Heat-bath dynamics of the paths of a 4-state Markov chain

A doubly infinite sequence of the letters a, b, c, d is a stationary Markov chain, whose transition matrix is [[2,3,1,0], [2,1,1,2], [2,1,2,1], [2,1,1,2]]/6. At rate 1 each site is redrawn given all the others. Bound the generator's gap Δ in equilibrium.

All bounds are rounded outwards (lower ones down, upper ones up). The percentage width comes from the printed bounds, as does the percentage after “at least”, which is rounded down.

Minus the generator is H = Σhᵢ, with projectors hᵢ = 1 − (conditional average over site i). In each context, with a dot for that site, the odds of a:b:c:d are
2:3:1:0 in a·a
6:3:1:0 in a·b
2:3:2:0 in a·c
0:6:1:0 in a·d
2:1:1:2 in b·a d·a
6:1:1:2 in b·b d·b
2:1:2:2 in b·c d·c
0:2:1:4 in b·d d·d
2:1:2:1 in c·a
6:1:2:1 in c·b
2:1:4:1 in c·c
0:1:1:1 in c·d
The moves connect all fillings of 2 or more sites, so only constants are invariant.

Path coupling gives Δ ≥ κ if a one-site difference between two copies always heals faster, by κ, than it spreads. The same update rule extends to forbidden configurations, so the copies may pass through those. The difference heals at rate 1, and spreads at the total variation by which it shifts a neighbour's law. When the site beyond is a, b, c, d, that is:
difference | left | right | worst total
a/b | 4/15, 4/15, 4/15, 4/15 | 1/3, 1/5, 2/7, 4/7 | 88/105
a/c | 5/42, 5/42, 1/6, 5/42 | 1/3, 1/5, 19/56, 11/21 | 29/42
a/d | 5/14, 5/14, 1/3, 5/14 | 1/3, 1/5, 2/7, 4/7 | 13/14
b/c | 11/35, 11/35, 7/20, 11/35 | 1/6, 1/10, 3/14, 5/21 | 247/420
b/d | 3/5, 3/5, 3/5, 3/5 | 0, 0, 0, 0 | 3/5
c/d | 3/7, 3/7, 5/12, 3/7 | 1/6, 1/10, 3/14, 5/21 | 2/3
So κ = 1 − 13/14 = 1/14.

H² is H plus anticommutators, and only nearby ones can be negative. They obey {hᵢ,hⱼ} ≥ −c(hᵢ + hⱼ), with c the largest canonical correlation below 1 between the two sites, given the rest. The leading cases, one for each nonzero value:
context | joint weights | c²
a··a | [[4,6,2,0], [6,3,3,6], [2,1,2,1], [0,0,0,0]] | 1470x² − 329x + 8 = 0, x = 0.196
a··b | [[12,6,2,0], [18,3,3,6], [6,1,2,1], [0,0,0,0]] | 12250x² − 1645x + 24 = 0, x = 0.118
a··c | [[4,6,4,0], [6,3,6,6], [2,1,4,1], [0,0,0,0]] | 576240x² − 116375x + 3288 = 0, x = 0.168
a··d | [[0,12,2,0], [0,6,3,12], [0,2,2,2], [0,0,0,0]] | 72030x² − 26509x + 768 = 0, x = 0.336
c··a | [[4,6,2,0], [2,1,1,2], [4,2,4,2], [2,1,1,2]] | 540x² − 123x + 4 = 0, x = (41 + √721)/360
c··b | [[12,6,2,0], [6,1,1,2], [12,2,4,2], [6,1,1,2]] | 1500x² − 205x + 4 = 0, x = (41 + √721)/600
c··c | [[4,6,4,0], [2,1,2,2], [4,2,8,2], [2,1,2,2]] | (21x − 1)(105x − 17) = 0, x = 17/105
c··d | [[0,12,2,0], [0,2,1,4], [0,4,4,4], [0,2,1,4]] | 2205x² − 812x + 32 = 0, x = 0.323
So c ≤ 0.58: H² ≥ (1 − 2c)H has coefficient −4/25 and fails.

The transfer matrix on a, b, c, d is [[2,3,1,0], [2,1,1,2], [2,1,2,1], [2,1,1,2]]/6. From x²(6x − 1)(x − 1) = 0 its top eigenvalue is 1, with left vector (30, 25, 18, 17) and right (1, 1, 1, 1). So P(aa) = 1/9, P(ab) = 1/6, P(ac) = 1/18, P(ba) = 5/54, P(bb) = 5/108, P(bc) = 5/108, P(bd) = 5/54, P(ca) = 1/15, P(cb) = 1/30, P(cc) = 1/15, P(cd) = 1/30, P(da) = 17/270, P(db) = 17/540, P(dc) = 17/540, P(dd) = 17/270.

Upper bounds. A test function Σₓe^(ikx)uₓ gives Δ ≤ f/S, its Dirichlet form over its variance, per site. Below, [w] is 1 where the string w occurs and 0 elsewhere. For u = [d] at k = 0, f sums probability × rate × |change|² over one direction of each move that contributes: (d→a)a 17/270 × 1/3 × 1; (d→a)b 17/540 × 3/5 × 1; (d→b)a 17/270 × 1/6 × 1; (d→b)b 17/540 × 1/10 × 1; b(d→a)c 5/324 × 2/7 × 1; b(d→b)c 5/324 × 1/7 × 1; b(d→b)d 5/162 × 2/7 × 1; b(d→c)a 5/162 × 1/6 × 1; b(d→c)b 5/324 × 1/10 × 1; b(d→c)c 5/324 × 2/7 × 1; b(d→c)d 5/162 × 1/7 × 1; c(d→a)c 1/180 × 1/4 × 1; c(d→b)c 1/180 × 1/8 × 1; c(d→b)d 1/90 × 1/3 × 1; c(d→c)a 1/90 × 1/3 × 1; c(d→c)b 1/180 × 1/5 × 1; c(d→c)c 1/180 × 1/2 × 1; c(d→c)d 1/90 × 1/3 × 1; d(d→a)c 17/1620 × 2/7 × 1; d(d→b)c 17/1620 × 1/7 × 1; d(d→b)d 17/810 × 2/7 × 1; d(d→c)a 17/810 × 1/6 × 1; d(d→c)b 17/1620 × 1/10 × 1; d(d→c)c 17/1620 × 2/7 × 1; d(d→c)d 17/810 × 1/7 × 1. S is the Fourier sum of the covariances at all distances, and both come from unrounded values. The best few distinct bounds from each length of string, with k the best multiple of π/2 or π/3 for each u:
u | mean | covariance at distance 0, 1, … | k | S | f | Δ ≤
[b] | 5/18 | 65/324, −5/162, 0 | π | 85/324 | 0.1605 | 0.612
[d] | 17/90 | 1241/8100, 221/8100, 17/16200 | 0 | 0.2103 | 0.1226 | 0.583
[a] − [b] | 1/18 | 197/324, −17/162, 0 | π | 265/324 | 977/2016 | 0.593
[a] − [d] | 13/90 | 4061/8100, 731/8100, −13/16200 | 0 | 0.680 | 0.401 | 0.590
[ab] | 1/6 | 5/36, −1/36, 0 | π | 7/36 | 431/2520 | 431/490
[dd] | 17/270 | 0.0590, 0.0170, 221/72900 | 0 | 0.0994 | 0.0865 | 0.871
Optimizing u on 2, 3, 4 sites (11, 41, 153 parameters, 0.06 s) gives Δ ≤ 0.5407, 0.5334, 0.5333 at k = π.

Lower bounds. Let εₘ be the least nonzero level of m consecutive terms with the worst fixed boundary. Terms more than 1 apart commute, so their products are ≥ 0, and ‖h‖ ≤ 1. Squaring the block and adding its translates, as Knabe did, then gives Δ ≥ (mεₘ − 1)/(m − 1). Gosset and Mozgunov's weights j(m + 1 − j) on the terms give (25/21)(ε₄ − 1/5) at m = 4. A semidefinite program also finds a γ for which H² − γH splits into positive m-term pieces and positive distant products, so Δ ≥ γ.
m | largest matrix | εₘ ≥ | that boundary | Knabe | Gosset–Mozgunov | unknowns in the program | γ | seconds
2 | 15 | 0.4200 | a…d | none | none | 73 | 0.466 | 0.06
3 | 56 | 0.4207 | a…d | 0.131 | 0.167 | 1303 | 0.5318 | 0.9
4 | 209 | 0.4208 | a…d | 0.227 | 0.262 | – | not run | 0.1

So 0.5318 ≤ Δ ≤ 0.5333, a width of 0.28% of the upper bound. The level ε₄ ≤ 0.4209, with ≈0, <1, 50, 50% of its energy on successive terms (averaged over its degenerate states), lies at least 20% below Δ: the ends put it inside the bulk gap.